Quantum bond vibrations in a C₁₉H₁₅⁺ skeleton with one five-membered ring and two six-membered rings

In a Su–Schrieffer–Heeger model without Coulomb terms, 18 π electrons in all, each of spin ½, move on 19 carbon atoms, bonded along 1–2–3–4–5–6–7–8–9–10–1, 4–9, 6–11–12–13–14–15–16–17–18–19–15. The one-electron matrix h has −t on each of the 21 bonds, and each t is the coordinate of its own untruncated oscillator, with the potential (t − 1)²/κ and the quantum ω. In units of an unstrained bond's hopping, κ = 0.4 and ω = 0.1. Enclose the ground energy E, counted from the free oscillators' zero-point energy.

Bounds are rounded outwards (lower ones down, upper ones up), and both terms of a bond's energy are rounded so as to lower it. The tables' gaps come from the printed numbers.

At t = 1, det(x + h) = (x² + x − 1)(x¹⁷ − x¹⁶ − 19x¹⁵ + 18x¹⁴ + 146x¹³ − 130x¹² − 587x¹¹ + 487x¹⁰ + 1335x⁹ − 1020x⁸ − 1733x⁷ + 1197x⁶ + 1228x⁵ − 741x⁴ − 422x³ + 207x² + 53x − 18). The occupied Hückel levels are −2.347, −2.171, −1.871, −1.536, −1.323, −1.158, −0.879, −0.646, −0.618, which before rounding give −25.100. A Lewis structure that doubles 2–3, 4–5, 6–11, 7–8, 9–10, 12–13, 14–15, 16–17, 18–19, at t = 1.4, gives E ≤ −9·2.4 = −21.6.

At any geometry the electrons' energy is at least −tr|X| − μ, with X = h − μ, and tr|X| ≤ tr(A + XA⁻¹X)/2 for every matrix A > 0. That is quadratic in the t's, so H lies above a set of softened harmonic oscillators. For μ = 0 and a diagonal A, each atom adds −A/2. A bond gains −ct², with c the mean of 1/A on its two atoms, and its ground energy is −c/(1 − κc) + (ω/2)(√(1 − κc) − 1).
A = 1.9, as in McClelland's bound, gives E ≥ −19·0.95 − 21(0.6667 + 0.0056) = −32.1683. Better, take A = 1.8 on the 15 atoms with two bonds and 2.2 on the four atoms with three bonds:
ten bonds of type 2–2: c = 5/9, 1 − κc = 7/9, energy −0.7143 − 0.006
ten bonds of type 2–3: c = 50/99, 1 − κc = 79/99, energy −0.633 − 0.0054
one bond of type 3–3: c = 5/11, 1 − κc = 9/11, energy −0.5556 − 0.0048
So E ≥ −(15·1.8 + 4·2.2)/2 − 10·0.7203 − 10·0.6384 − 1·0.5604 = −32.0474.

From above, relaxing the bonds to t = 1 + κp, with p the bond order, moves the levels to −2.89, −2.67, −2.32, −1.93, −1.65, −1.42, −1.08, −0.87, −0.84, at an elastic cost of 3.131. From the unrounded levels, that determinant gives E ≤ −28.211, and mixing in states with one phonon and one electron–hole pair gives E ≤ −28.260 (30 ms). The unrounded levels' HOMO–LUMO gap goes from 0.369 to 0.598. The tables give upper minus lower bound relative to the upper bound's gain over Hückel, here 3.160. The choice A = |X|, with μ at the Fermi level, makes the inequality exact at one geometry. At the relaxed one its diagonal is 1.67, 1.68, 1.62, 1.98, 1.55, 1.99, 1.63, 1.64, 1.96, 1.63, 1.55, 1.67, 1.61, 1.62, 1.89, 1.53, 1.58, 1.58, 1.53. The first two rows are worked above, and each later bound is a separate certificate with a full matrix A.
A | E ≥ | gap
a number | −32.1683 | 124%
by number of bonds | −32.0474 | 120%
|X| with every t ≈ 1.24 | −37.102 | 280%
|X| at the relaxed geometry | −28.466 | 6.5%
optimized (20 ms) | −28.450 | 6.0%

At the relaxed geometry the comparison potential touches the true one and is convex, so for classical nuclei that geometry is the global minimum (to 10⁻⁶ in energy). The optimized A leaves frequencies of 0.58 to 0.89 times ω. Against the determinant it loses 0.239, 3.7% of that in the potential's minimum and 96.3% in zero-point energy, while the phonon admixture gains 0.049. Uncertified:
bonds | Hückel p | relaxed t | mean t in the lower bound
1–2 | 0.61 | 1.24 | 1.24
1–10 | 0.70 | 1.29 | 1.28
2–3 | 0.72 | 1.29 | 1.29
3–4 | 0.54 | 1.21 | 1.21
4–5 | 0.59 | 1.23 | 1.23
4–9 | 0.50 | 1.20 | 1.20
5–6 | 0.57 | 1.24 | 1.24
6–7 | 0.51 | 1.20 | 1.20
6–11 | 0.55 | 1.22 | 1.21
7–8 | 0.77 | 1.31 | 1.31
8–9 | 0.52 | 1.20 | 1.20
9–10 | 0.58 | 1.23 | 1.23
11–12 | 0.58 | 1.24 | 1.24
12–13 | 0.69 | 1.28 | 1.27
13–14 | 0.52 | 1.20 | 1.21
14–15 | 0.67 | 1.28 | 1.27
15–16, 15–19 | 0.45 | 1.16 | 1.17
16–17, 18–19 | 0.78 | 1.33 | 1.31
17–18 | 0.48 | 1.17 | 1.18

one change | range of relaxed t | E ≥, relaxed A | E ≥, optimized A | E ≤ | gap
ω = 0.03 | as above | −28.288 | −28.285 | −28.226 | 1.9%
ω = 0.3 | as above | −28.974 | −28.884 | −28.340 | 17%
ω = 0.5 | as above | −29.483 | −29.279 | −28.407 | 26%
ω = 1 | as above | −30.753 | −30.171 | −28.535 | 48%
κ = 0.1 | 1.04 to 1.08 | −25.947 | −25.944 | −25.888 | 7.1%
κ = 0.2 | 1.09 to 1.16 | −26.790 | −26.783 | −26.678 | 6.7%
κ = 0.3 | 1.12 to 1.24 | −27.629 | −27.618 | −27.468 | 6.3%
κ = 1.2 | 1.38 to 2.07 | unstable | −35.111 | −34.649 | 4.8%
κ = 1.5 | 1.44 to 2.36 | unstable | −37.643 | −37.072 | 4.8%